The Neumann gap of a polyomino of 24 squares

· · · · A · B C ·
· · · · D E F G ·
· · · H I J K L ·
M N O P Q R · S T
U · · V · · · · ·
· · · W · · · · ·
· · · X · · · · ·

With ∂ψ/∂n = 0 on the boundary of these 24 unit squares, the continuum −∇² has λ₁ = 0. Bound λ₂. Does the Payne–Weinberger bound for convex regions survive?

Bounds are rounded outwards (lower ones down, upper ones up). Widths and ratios come from the printed bounds.

Let m be the mean of ψ on a square. Over adjacent pairs, Σ(m − m′)² ≤ ∫|∇ψ|², and the variance within the squares is at most ∫|∇ψ|²/π². Adding the variances between and within them gives 1/λ₂ ≤ 1/a + 1/π², where a is the gap of the squares' graph Laplacian.

Dropping CG, EJ, FK, GL, PQ and QR leaves a tree. Join every pair of squares by its path. By Cauchy–Schwarz, 24/a is at most the largest total length of the paths through one link.

link | smaller side | sizes | each side's summed distances to it | total length
HI | HMNOPUVWX | 9, 15 | 24, 39 | 9×15 + 15×24 + 9×39 = 846
HP | MNOPUVWX | 8, 16 | 16, 54 | 8×16 + 16×16 + 8×54 = 816
DI | ABCDEFG | 7, 17 | 14, 51 | 7×17 + 17×14 + 7×51 = 714
IJ | JKLRST | 6, 18 | 11, 55 | 6×18 + 18×11 + 6×55 = 636
DE | BCEFG | 5, 19 | 8, 69 | 5×19 + 19×8 + 5×69 = 592
EF | BCFG | 4, 20 | 4, 88 | 4×20 + 20×4 + 4×88 = 512
OP | MNOU | 4, 20 | 6, 76 | 4×20 + 20×6 + 4×76 = 504
JK | KLST | 4, 20 | 6, 74 | 4×20 + 20×6 + 4×74 = 496
NO | MNU | 3, 21 | 3, 96 | 3×21 + 21×3 + 3×96 = 414
KL | LST | 3, 21 | 3, 94 | 3×21 + 21×3 + 3×94 = 408
PV | VWX | 3, 21 | 3, 80 | 3×21 + 21×3 + 3×80 = 366
MN | MU | 2, 22 | 1, 117 | 2×22 + 22×1 + 2×117 = 300
LS | ST | 2, 22 | 1, 115 | 2×22 + 22×1 + 2×115 = 296
BF | BC | 2, 22 | 1, 109 | 2×22 + 22×1 + 2×109 = 284
VW | WX | 2, 22 | 1, 101 | 2×22 + 22×1 + 2×101 = 268
MU | U | 1, 23 | 0, 139 | 23 + 139 = 162
ST | T | 1, 23 | 0, 137 | 23 + 137 = 160
BC | C | 1, 23 | 0, 131 | 23 + 131 = 154
WX | X | 1, 23 | 0, 123 | 23 + 123 = 146
FG | G | 1, 23 | 0, 111 | 23 + 111 = 134
JR | R | 1, 23 | 0, 83 | 23 + 83 = 106
AD | A | 1, 23 | 0, 81 | 23 + 81 = 104
IQ | Q | 1, 23 | 0, 71 | 23 + 71 = 94

So a ≥ 4/141 and λ₂ ≥ 0.0282. The full Laplacian has the diagonal (1, 2, 2, 3, 3, 4, 3, 2, 4, 4, 3, 3, 2, 2, 2, 4, 3, 2, 2, 1, 1, 2, 2, 1). With 0.0808 taken off it, the pivots are 0.919, 1.92, 1.40, 1.83, 2.37, 2.78, 1.53, 1.92, 2.70, 2.80, 1.81, 1.16, 1.92, 1.40, 1.20, 2.42, 1.69, 0.101, −2.57, 1.31, 0.050, 1.20, 1.09, 6.2×10⁻⁵. Only S's is negative, so a > 0.0808 and λ₂ ≥ 0.0801. From above, try a bilinear ψ with these corner values:

  ·   ·   ·   ·  −5  −5 −11 −11 −12   ·
  ·   ·   ·   ·  −4  −5  −9 −11 −12   ·
  ·   ·   ·   3   0  −4  −8 −11 −12   ·
 22  20  15   7   2  −2  −6 −12 −13 −14
 22  21  15   9   5  −1  −3 −14 −14 −14
 23  23   ·  10  10   ·   ·   ·   ·   ·
  ·   ·   ·  12  12   ·   ·   ·   ·   ·
  ·   ·   ·  13  13   ·   ·   ·   ·   ·

Summed from A to X, ∫|∇ψ|² = (4 + 16 + 6 + 84 + 102 + 40 + 6 + 154 + 120 + 120 + 132 + 12 + 16 + 184 + 304 + 160 + 178 + 82 + 16 + 4 + 16 + 94 + 24 + 6)/6 = 940/3, ∫ψ² = (814 + 3976 + 4764 + 420 + 1572 + 3442 + 4764 + 400 + 96 + 960 + 3144 + 5190 + 16264 + 11434 + 4912 + 1270 + 124 + 364 + 6328 + 6808 + 17830 + 2644 + 4368 + 5628)/36 = 26879/9 and ∫ψ = −1/2. Without its mean, ψ gives λ₂ ≤ 0.105. On triangles of diameter h, Crouzeix–Raviart elements with Liu's correction, and conforming linear ones, give these lower and upper bounds:

h | edges | lower | upper | width/upper | time
1 | 163 | 0.086 | 0.106 | 19% | 20 ms
1/2 | 614 | 0.0912 | 0.0988 | 7.7% | 40 ms
1/4 | 2380 | 0.0933 | 0.0964 | 3.2% | 70 ms
1/8 | 9368 | 0.0942 | 0.0954 | 1.3% | 0.7 s (also bounding λ₃ to λ₆)

The farthest corners are 8 apart across and 5 in height. For a convex region, Payne and Weinberger would give λ₂ ≥ π²/89 ≥ 0.1108. Here that is false: it is 1.16 times the upper bound 0.0954, and the bilinear trial state already refutes it.